Lehmann's bounds on two ¹A′ levels of LiHeH⁴⁺ (isosceles triangle with apex angle 45°, R = 1.25 bohr)

Two electrons move in the continuum around fixed nuclei: Li and H are each a distance R from He, at an angle of 45°, where R = 1.25. In atomic units Ĥ = h₁ + h₂ + 1/r₁₂, with h = −∇²/2 − 3/r_Li − 2/r_He − 1/r_H. Energies omit the nuclear repulsion, 3/0.9567 + 2/1.25 + 6/1.25 ≈ 9.536. The point group is Cs, with Li at (0.50, 0, 0), He at (−0.69, −0.37, 0) and H at (−0.11, 0.74, 0). In the sector ¹A′ (totally symmetric), the levels are E₀ ≤ E₁ ≤ …, with each multiplet counted once. Enclose the lowest few together.

Energy bounds are rounded outwards (lower ones and ρ down, upper ones up), and certified gaps are rounded up. The height above E₀ and its percentage come from the printed bounds.

The states of h below −1.52 are counted by the eigenvalues above 1 of its Birman–Schwinger kernel. Expanding that in 1518 Sturmians, with a bound on the rest, shows that eigenvalue number 14 is at most 0.952, so there are only 13: 9×a′ + 4×a″. Gaussian orbitals |i⟩ approximate those, and 6×a′ + 3×a″ more allow for correlation. Bounds on their residuals prove h ≥ Σ eᵢ|i⟩⟨i| − 1.52(1 − P), where P projects on all 22. These are the main ones used below, with their radius about the centre of charge, their mean inverse distance from each kind of centre (which shows where they sit) and their e:

orbital | √⟨r²⟩ | ⟨1/r_Li⟩ | ⟨1/r_He⟩ | ⟨1/r_H⟩ | e
1a′ | 0.705 | 2.86 | 0.92 | 1.13 | −7.262
2a′ | 1.00 | 1.14 | 2.07 | 0.87 | −4.863
3a′ | 1.18 | 1.02 | 0.84 | 1.51 | −3.651
4a′ | 1.8 | 0.90 | 0.57 | 0.64 | −2.663
5a′ | 1.6 | 0.86 | 0.90 | 0.71 | −2.312
6a′ | 1.9 | 0.63 | 0.72 | 0.69 | −2.098

Without repulsion a configuration has its bare energy, the sum of its e. A state with an electron outside P is only known to lie above −7.262 − 1.52 = −8.782, a ceiling on every bound from these orbitals. Bazley's projection restores part of the repulsion: by Cauchy–Schwarz, 1/r₁₂ is at least the operator that is (Q r₁₂ Q)⁻¹ on a set Q of configurations and 0 elsewhere, so that replacement lowers every level.

Alone in Q, a configuration is lifted by 1/⟨r₁₂⟩, which is less than its true ⟨1/r₁₂⟩, while the others stay at their bare energies. The lowest few are:

sector | configuration | bare | ⟨r₁₂⟩ | bare + 1/⟨r₁₂⟩ | ⟨1/r₁₂⟩
¹A′ | (1a′)² | −7.262 − 7.262 = −14.524 | 0.7634 | −13.21 | 1.79
¹A′ | 1a′ 2a′ | −7.262 − 4.863 = −12.125 | 1.160 | −11.26 | 1.19
¹A′ | 1a′ 3a′ | −7.262 − 3.651 = −10.913 | 1.191 | −10.07 | 1.09
¹A′ | 1a′ 4a′ | −7.262 − 2.663 = −9.925 | 1.626 | −9.31 | 0.858
¹A′ | (2a′)² | −4.863 − 4.863 = −9.726 | 1.073 | −8.79 | 1.30
¹A′ | 1a′ 5a′ | −7.262 − 2.312 = −9.574 | 1.592 | −8.95 | 0.851
¹A′ | 1a′ 6a′ | −7.262 − 2.098 = −9.360 | 2.028 | −8.87 | 0.639

That projection supplies a ρ ≤ Eₙ. Take the lowest n Ritz functions ψ of K correlated Gaussians, with upper bounds λ and residuals r = (Ĥ − λ)ψ. If their matrix of (Ĥ − x)(Ĥ − ρ) has k negative eigenvalues, then at least k levels lie between x and ρ, so Eₙ₋ₖ > x. That is Lehmann's bound. Even with half its kinetic energy, h is certified to stay above −12.3. So with T the electrons' kinetic energy and any s > 0, Ĥ + c ≥ (T + s)/2 for c = 24.6 + s/2. Dividing the product by Ĥ + c gives a weighted bound, in which (ρ + c)μ takes the place of ‖r‖² when x is near λ, for a certified μ ≥ 2⟨r|(T + s)⁻¹|r⟩. For comparison, "one by one" estimates the gap from applying that to single functions from the top down, each taking as its ρ the better of the result for the level above and Bazley's bound on it.

¹A′ has 15·16/2 (a′⊗a′) + 7·8/2 (a″⊗a″) = 148 configurations. With Q made from the lowest orbitals:

orbitals | size of Q | E₀ ≥ | E₁ ≥ | E₂ ≥
1 | 1 | −13.215 | −12.125 | −10.913
2 | 3 | −13.176 | −11.197 | −10.913
3 | 6 | −13.166 | −11.193 | −10.062
4 | 7 | −13.162 | −11.193 | −10.062
6 | 16 | −13.131 | −11.173 | −10.058
9 | 31 | −13.124 | −11.150 | −10.048
13 | 55 | −13.120 | −11.149 | −10.022
17 | 93 | −13.071 | −11.119 | −10.010
22 | 148 | −13.010 | −11.060 | −9.952

Take n = 2, ρ = −9.952, s = 5 and c = 27.1. In brackets is each Ritz value's gap to its weighted lower bound, with both rounded outwards:

K | λ₀ | λ₁ | seconds
8 | −12.808 (0.923) | −10.879 (2.820) | 0.5
16 | −12.875 (0.268) | −10.940 (1.302) | 1.0
32 | −12.891 (0.066) | −10.976 (0.274) | 2.0
64 | −12.895 (0.013) | −10.983 (0.054) | 5.4
128 | −12.8961 (0.0019) | −10.9845 (0.0070) | 16
256 | −12.89625 (0.00024) | −10.98467 (0.00093) | 56

At K = 256, the certified gaps compare with the estimates from the matrix's diagonal alone:

level | ‖r‖²/(ρ − λ) | unweighted gap | μ(ρ + c)/(ρ − λ) | weighted gap | one by one
E₀ | 0.750/2.94425 ≈ 0.25 | 0.27 | 3.98×10⁻⁵·17.148/2.94425 ≈ 0.00023 | 0.00024 | 0.00034
E₁ | 0.699/1.03267 ≈ 0.68 | 0.68 | 5.53×10⁻⁵·17.148/1.03267 ≈ 0.00092 | 0.00093 | 0.00092

level | leading configurations (uncertified) | best enclosure | height above E₀
E₀ | (1a′)² 95% | [−12.89649, −12.89625] | —
E₁ | 1a′ 2a′ 93% | [−10.98560, −10.98467] | [1.91065, 1.91182] (±0.031%)